Thermal magnetization of the spin-½ Heisenberg antiferromagnet in a field on the diamond lattice at T = 6

The infinite diamond lattice has sites A and B in each cell (x,y,z). The bonds are A–B, A–B(−1,0,0), A–B(0,−1,0), A–B(0,0,−1) and their translates, where a bare letter means cell 0. Each site has Pauli matrices σ = (X, Y, Z), and H is the sum of σᵢ·σⱼ over bonds and −4 Zᵢ over sites. Bound ⟨Z₁⟩, where spin 1 is on A, in any equilibrium state at temperature T = 6 that has all of H's symmetries.

Bounds are rounded outwards (lower ones down, upper ones up), unless marked "about". Gaps come from the printed numbers.

In equilibrium no local operator a can lower the free energy, which gives the energy–entropy balance ⟨a†[H,a]⟩/T ≥ ⟨a†a⟩ ln(⟨a†a⟩/⟨aa†⟩). The right side is convex, and so at least its tangent (1 + t)⟨a†a⟩ − c⟨aa†⟩ whenever c ≥ eᵗ.

Number the nearby sites 2 = B, 3 = B(−1,0,0), 4 = B(0,−1,0), 5 = B(0,0,−1), 6 = A(1,0,0), 7 = A(0,1,0), 8 = A(0,0,1). Then [H, X₁] = −2iZ₁Y₂ + 2iY₁Z₂ − 2iZ₁Y₃ + 2iY₁Z₃ − 2iZ₁Y₄ + 2iY₁Z₄ − 2iZ₁Y₅ + 2iY₁Z₅ − 8iY₁ and [H, Z₁] = −2iY₁X₂ + 2iX₁Y₂ − 2iY₁X₃ + 2iX₁Y₃ − 2iY₁X₄ + 2iX₁Y₄ − 2iY₁X₅ + 2iX₁Y₅, and so on. Symmetry, with complex conjugation, reduces the averages needed below to m₁ = ⟨Z₁⟩, m₂ = ⟨X₁X₂⟩, m₃ = ⟨Z₁Z₂⟩, m₄ = ⟨X₂X₃⟩, m₅ = ⟨Z₁Z₂Z₃⟩, m₆ = ⟨Z₂Z₃⟩ and m₇ = ⟨X₁X₂Z₃⟩. Each inequality is scaled to whole numbers.

For a lower bound:
a = X₂ + iY₂ − X₁Z₂ − iY₁Z₂ has ⟨a†a⟩ = 4 − 4m₁ − 4m₂, ⟨aa†⟩ = 4 + 4m₁ + 4m₂ and ⟨a†[H,a]⟩ = −24 + 56m₁ − 32m₂ − 32m₃ + 24m₄, and with t = 1/2, c = 5/3 gives −5 + 33m₁ + 11m₂ − 8m₃ + 6m₄ ≥ 0.
a = X₂ + iY₂ + Z₁X₂ + iZ₁Y₂ has ⟨a†a⟩ = 4 − 4m₃, ⟨aa†⟩ = 4 + 8m₁ + 4m₃ and ⟨a†[H,a]⟩ = −24 + 24m₁ − 64m₂ − 24m₅ + 24m₆, and with t = 1/2, c = 5/3 gives −5 + 26m₁ − 16m₂ + 19m₃ − 6m₅ + 6m₆ ≥ 0.
a = X₁X₂ + iX₁Y₂ + iY₁X₂ − Y₁Y₂ has ⟨a†a⟩ = 4 − 8m₁ + 4m₃, ⟨aa†⟩ = 4 + 8m₁ + 4m₃ and ⟨a†[H,a]⟩ = −64 + 176m₁ − 48m₂ − 112m₃ + 48m₅ − 48m₆ + 48m₇, and with t = −1/2, c = 5/8 gives −61 + 230m₁ − 48m₂ − 109m₃ + 48m₅ − 48m₆ + 48m₇ ≥ 0.
a = X₂ − X₁Z₂ − iY₁ + iZ₁Y₂ has ⟨a†a⟩ = 4 − 4m₃, ⟨aa†⟩ = 4 + 4m₃ and ⟨a†[H,a]⟩ = 8 − 32m₃ + 24m₆ − 48m₇, and with t = 1, c = 11/4 gives 13 + 41m₃ + 12m₆ − 24m₇ ≥ 0.
The positive operator (1 − X₂X₃)(1 − Y₂Y₃) gives 1 − 2m₄ − m₆ ≥ 0.
Added with weights 15, 8, 1, 2, 24, these make −126 + 933m₁ − 11m₂ + 5m₃ + 42m₄ ≥ 0. As no m exceeds 1 in size, m₁ ≥ 68/933, about 0.073.

For an upper bound:
a = X₂ − iY₂ has ⟨a†a⟩ = 2 + 2m₁, ⟨aa†⟩ = 2 − 2m₁ and ⟨a†[H,a]⟩ = 16 − 16m₂ − 16m₃, and with t = 1, c = 11/4 gives 25 − 57m₁ − 16m₂ − 16m₃ ≥ 0.
The positive operator (1 + X₁X₃)(1 + Y₁Y₃) gives 1 + 2m₂ − m₃ ≥ 0.
The positive operator (1 − Z₃)(1 − Z₁) gives 1 − 2m₁ + m₃ ≥ 0.
Added with weights 1, 8, 23, these make 56 − 103m₁ − m₃ ≥ 0. As no m exceeds 1 in size, m₁ ≤ 57/103, about 0.553.

Imposing this for every a on k connected sites, at 12 equally spaced t up to ±2.2, with stationarity and positive density matrices on k + 1 sites, is a semidefinite program. Gaps are relative to the last interval's midpoint, 0.330.
k | shapes of k sites | unknown averages | m₁ ≥ | m₁ ≤ | gap | time
1 | 1 | 3 | −0.150 | 0.541 | 209% | 0.09 s
2 | 1 | 8 | 0.151 | 0.456 | 92% | 0.2 s
3 | 1 | 45 | 0.221 | 0.438 | 66% | 2 s

At k = 3, the range is [−1.000, 1.000] without the balance inequalities, [0.136, 0.627] with only the negative t, [0.206, 0.438] with only the positive t, and [0.217, 0.447] with four t up to ±1.8. Leaving out stationarity changes neither end by as much as 0.001. At other temperatures, with the t spaced to suit, it is [0.130, 0.151] at T = 24, [0.200, 0.270] at T = 12, [0.148, 0.603] at T = 3 and [0.063, 0.691] at T = 3/2.